Spin conditions in density-matrix bounds: ClCC⁻ with C1–C2 at 1.5 Å, (6e, 6o)

The model geometry is linear, with these bond lengths in Å: C1–C2 1.25; C2–Cl 1.70. From there C1–C2 is set to 1.5 Å, the pieces moving rigidly. H is the Coulomb Hamiltonian of 6 electrons in the 6 natural orbitals of a CASSCF/cc-pVDZ solution, averaged equally over ³A₁ and ¹A₁, with 12 inner orbitals (8 a₁, 2 b₁, 2 b₂) kept full. This finite model is defined by its integrals in double precision, and its lower bounds say nothing about the continuum.

Orbitals (C2v labels; main atomic weights):
1 (a₁): σ(C1–C2); C1 2p 48%, C2 2s 39%
2 (b₁), 3 (b₂): π(C1–C2); C2 2p 55%, C1 2p 43%
4 (b₁), 5 (b₂): π*(C1–C2); C1 2p 56%, C2 2p 40%
6 (a₁): σ*(C1–C2); C1 2p 42%, C2 2s 39%

The determinant Φ with occupations |221010⟩ and unpaired spins up lies at −534.9503 hartree. E is H's lowest triplet eigenvalue, in millihartree (mEh) from there, and −E will be called the correlation energy. How much does each way of imposing the spin tighten the lower bound, and can the bounds order the triplet and the singlet of this H?

Energy bounds are rounded outwards (lower ones down, upper ones up), unless marked ≈. The gaps and percentages that follow come from the printed numbers.

⟨H⟩ is linear in the one- and two-electron density matrices (the moments), so its minimum under conditions that every state obeys is a lower bound, here certified in interval arithmetic. The minimizing moments are called the optimum. With annihilators a, occupations n = a†a and their total N, ⟨B†B⟩ ≥ 0 for any linear combination B of monomials aa (D), a†a† (Q) or a†a (G). For aaa (T1) or a†aa (T2), the three-electron terms cancel in ⟨B†B + BB†⟩ ≥ 0. T2′ is ⟨B†B + CC†⟩ ≥ 0, where C is of type a†aa and B adds single annihilators to it.

Full CI (45 ³A₁ functions) gives a state Ψ with the leading weights |221010⟩ 0.448, |212100⟩ 0.448, |201210⟩ 0.027, |210120⟩ 0.027, |111111⟩ 0.019, |122001⟩ 0.016 and occupations 1.944, 1.440, 1.440, 0.559, 0.559, 0.057. With such a weight, Φ may lie well above the Hartree–Fock determinant, which would make relative gaps look smaller. Ψ proves E ≤ −97.438 and is numerically exact, so a lower bound's gap to that is its own slack. The lowest singlet (¹A₁, led by |222000⟩ 0.866, |202200⟩ 0.030) is at most −222.120, the lowest quintet (⁵A₁, led by |211110⟩ 0.952, |112101⟩ 0.012) is at most 38.3 and the lowest septet (⁷A₁, led by |111111⟩ 1.00) is at most 440.8.

With only ⟨X(N − 6)⟩ = 0, for X = 1 or a†a, every spin is admitted, so the singlet caps the bound at −222.120. ⟨X(S_z − 1)⟩ = 0 admits every S ≥ 1. ⟨S²⟩ = 2 on spin-averaged moments admits mixtures, such as 2/3 singlet and 1/3 quintet (2/3×0 + 1/3×6 = 2). Those trial states give 2/3×(−222.120) + 1/3×38.3 ≈ −135.3, which is below E and caps that bound. One can also fix ⟨S²⟩ together with any S_z of the triplet. In the top component, S_z = 1, which is Ψ's and has 4 ↑ and 2 ↓ electrons, ⟨S₋S₊⟩ = 2 − 1×2 = 0, so ⟨XS₊⟩ = 0 as well.

Lower bounds on E, with gaps over the correlation energy:
imposed | moments | DQG | DQG+T1 | DQG+T1+T2′ | seconds | ⟨S²⟩ at DQG
no spin | 120 | −231.2 (137%) | −227.6 (134%) | −223.8 (130%) | 0.03/0.05/0.2 | 0.01
S², averaged | 120 | −162.3 (67%) | −143.6 (47%) | −142.1 (46%) | 0.03/0.05/0.2 | 2.00
S_z = 1 alone | 276 | −105.51 (8.3%) | −100.04 (2.7%) | −97.891 (0.46%) | 0.08/0.2/0.9 | 2.01
S², S_z = 0 | 276 | −162.3 (67%) | −143.6 (47%) | −142.1 (46%) | 0.1/0.2/0.6 | 2.00
S², S_z = 1, S₊ | 276 | −105.19 (8.0%) | −99.99 (2.6%) | −97.871 (0.44%) | 0.08/0.2/0.7 | 2.00

The top component closes 88% of the averaged DQG gap. In a true triplet, the projection theorem gives that component's n↑, n↓ = n/2 ± 1/2 ⟨s·S⟩ for an orbital with occupation n and spin s. At the DQG optima (uncertified):
orbital | n↑, n↓ in Ψ | top component | averaged n | averaged ⟨s·S⟩ | implied n↑, n↓
1 | 0.982, 0.962 | 0.980, 0.955 | 1.931 | 0.013 | 0.972, 0.959
2 | 0.965, 0.475 | 0.966, 0.478 | 1.594 | 0.494 | 1.044, 0.550
3 | 0.965, 0.475 | 0.966, 0.478 | 1.594 | 0.494 | 1.044, 0.550
4 | 0.525, 0.035 | 0.521, 0.034 | 0.406 | 0.500 | 0.453, −0.047
5 | 0.525, 0.035 | 0.521, 0.034 | 0.406 | 0.500 | 0.453, −0.047
6 | 0.039, 0.018 | 0.046, 0.020 | 0.069 | −0.001 | 0.034, 0.035
No triplet has n₂↑ = 1.044, n₃↑ = 1.044, n₄↓ = −0.047 or n₅↓ = −0.047.

Even in the top component, the DQG optimum violates T1, for example on orbitals 1 [σ(C1–C2)], 2 [π(C1–C2)], 4 [π*(C1–C2)] and 6 [σ*(C1–C2)]. Take B₁ = a₆↓a₆↑a₁↑ and B₂ = a₆↑a₄↑a₂↓ (braces are anticommutators).
rounded mean of | Ψ | DQG
{B₁†, B₁} = n₁↑n₆↑n₆↓ + (1−n₁↑)(1−n₆↑)(1−n₆↓) = 1 − n₁↑ − n₆↑ − n₆↓ + n₁↑n₆↑ + n₁↑n₆↓ + n₆↑n₆↓ | 0.0015 | −0.0001
{B₂†, B₂} = n₂↓n₄↑n₆↑ + (1−n₂↓)(1−n₄↑)(1−n₆↑) | 0.0015 | −0.0009
{B₁†, B₂} = −[n₆↑ + (1−n₆↑)]a†₁↑a†₆↓a₄↑a₂↓ = −a†₁↑a†₆↓a₄↑a₂↓ | 0.0009 | 0.0030
The last column's −0.0009 for B₂ is already impossible, and the cross term makes it worse. For B = B₁ − B₂, ⟨B†B + BB†⟩ = −0.0001 − 0.0009 − 2×0.0030 = −0.0070, against 0.0012 in Ψ. Alone, this 2×2 block gives E ≥ −105.07, closing 1.5% of the gap.

There too, the DQG optimum violates T2, for example on orbitals 1 [σ(C1–C2)], 2 [π(C1–C2)], 4 [π*(C1–C2)] and 6 [σ*(C1–C2)]. Take B₁ = a†₆↓a₄↓a₄↑ and B₂ = a†₁↓a₄↓a₂↑.
rounded mean of | Ψ | DQG
{B₁†, B₁} = n₄↑n₄↓(1−n₆↓) + (1−n₄↑)(1−n₄↓)n₆↓ = n₆↓ + n₄↑n₄↓ − n₄↑n₆↓ − n₄↓n₆↓ | 0.0327 | 0.0337
{B₂†, B₂} = (1−n₁↓)n₂↑n₄↓ + n₁↓(1−n₂↑)(1−n₄↓) | 0.0024 | −0.0006
{B₁†, B₂} = [n₄↓ + (1−n₄↓)]a†₁↓a†₄↑a₆↓a₂↑ = a†₁↓a†₄↑a₆↓a₂↑ | 0.0052 | 0.0090
The last column's −0.0006 for B₂ is already impossible, and the cross term makes it worse. For B = B₁ − 3B₂, ⟨B†B + BB†⟩ = 0.0337 − 9×0.0006 − 6×0.0090 = −0.0257, against 0.0231 in Ψ. Alone, this 2×2 block gives E ≥ −105.14, closing 0.6% of the gap.

With averaged moments, the DQG optimum violates T1, for example on orbitals 1 [σ(C1–C2)], 2 [π(C1–C2)] and 6 [σ*(C1–C2)]. Take B₁ = a₆↑a₂↓a₂↑ and B₂ = a₆↑a₁↓a₁↑.
rounded mean of | averaged Ψ | DQG
{B₁†, B₁} = n₂↑n₂↓n₆↑ + (1−n₂↑)(1−n₂↓)(1−n₆↑) = 1 − n₂↑ − n₂↓ − n₆↑ + n₂↑n₂↓ + n₂↑n₆↑ + n₂↓n₆↑ | 0.040 | 0.026
{B₂†, B₂} = n₁↑n₁↓n₆↑ + (1−n₁↑)(1−n₁↓)(1−n₆↑) | 0.002 | −0.004
{B₁†, B₂} = [n₆↑ + (1−n₆↑)]a†₂↑a†₂↓a₁↓a₁↑ = a†₂↑a†₂↓a₁↓a₁↑ | 0.004 | 0.019
The last column's −0.004 for B₂ is already impossible, and the cross term makes it worse. For B = B₁ − 2B₂, ⟨B†B + BB†⟩ = 0.026 − 4×0.004 − 4×0.019 = −0.066, against 0.032 in the averaged Ψ.

The singlet is bounded with averaged moments and ⟨S²⟩ = 0. With the top component's bounds and the two trial energies, that encloses its height above the triplet.
conditions | singlet ≥ | at least | at most
DQG | −230.67 | −230.67 − (−97.438) = −133.232 | −222.120 − (−105.19) = −116.930
DQG+T1 | −227.41 | −227.41 − (−97.438) = −129.972 | −222.120 − (−99.99) = −122.130
DQG+T1+T2′ | −223.794 | −223.794 − (−97.438) = −126.356 | −222.120 − (−97.871) = −124.249
DQG proves that the singlet is the lower of the two in these orbitals, and the last rung pins the splitting to a width of 2.107, or 1.7% of the trial energies' difference.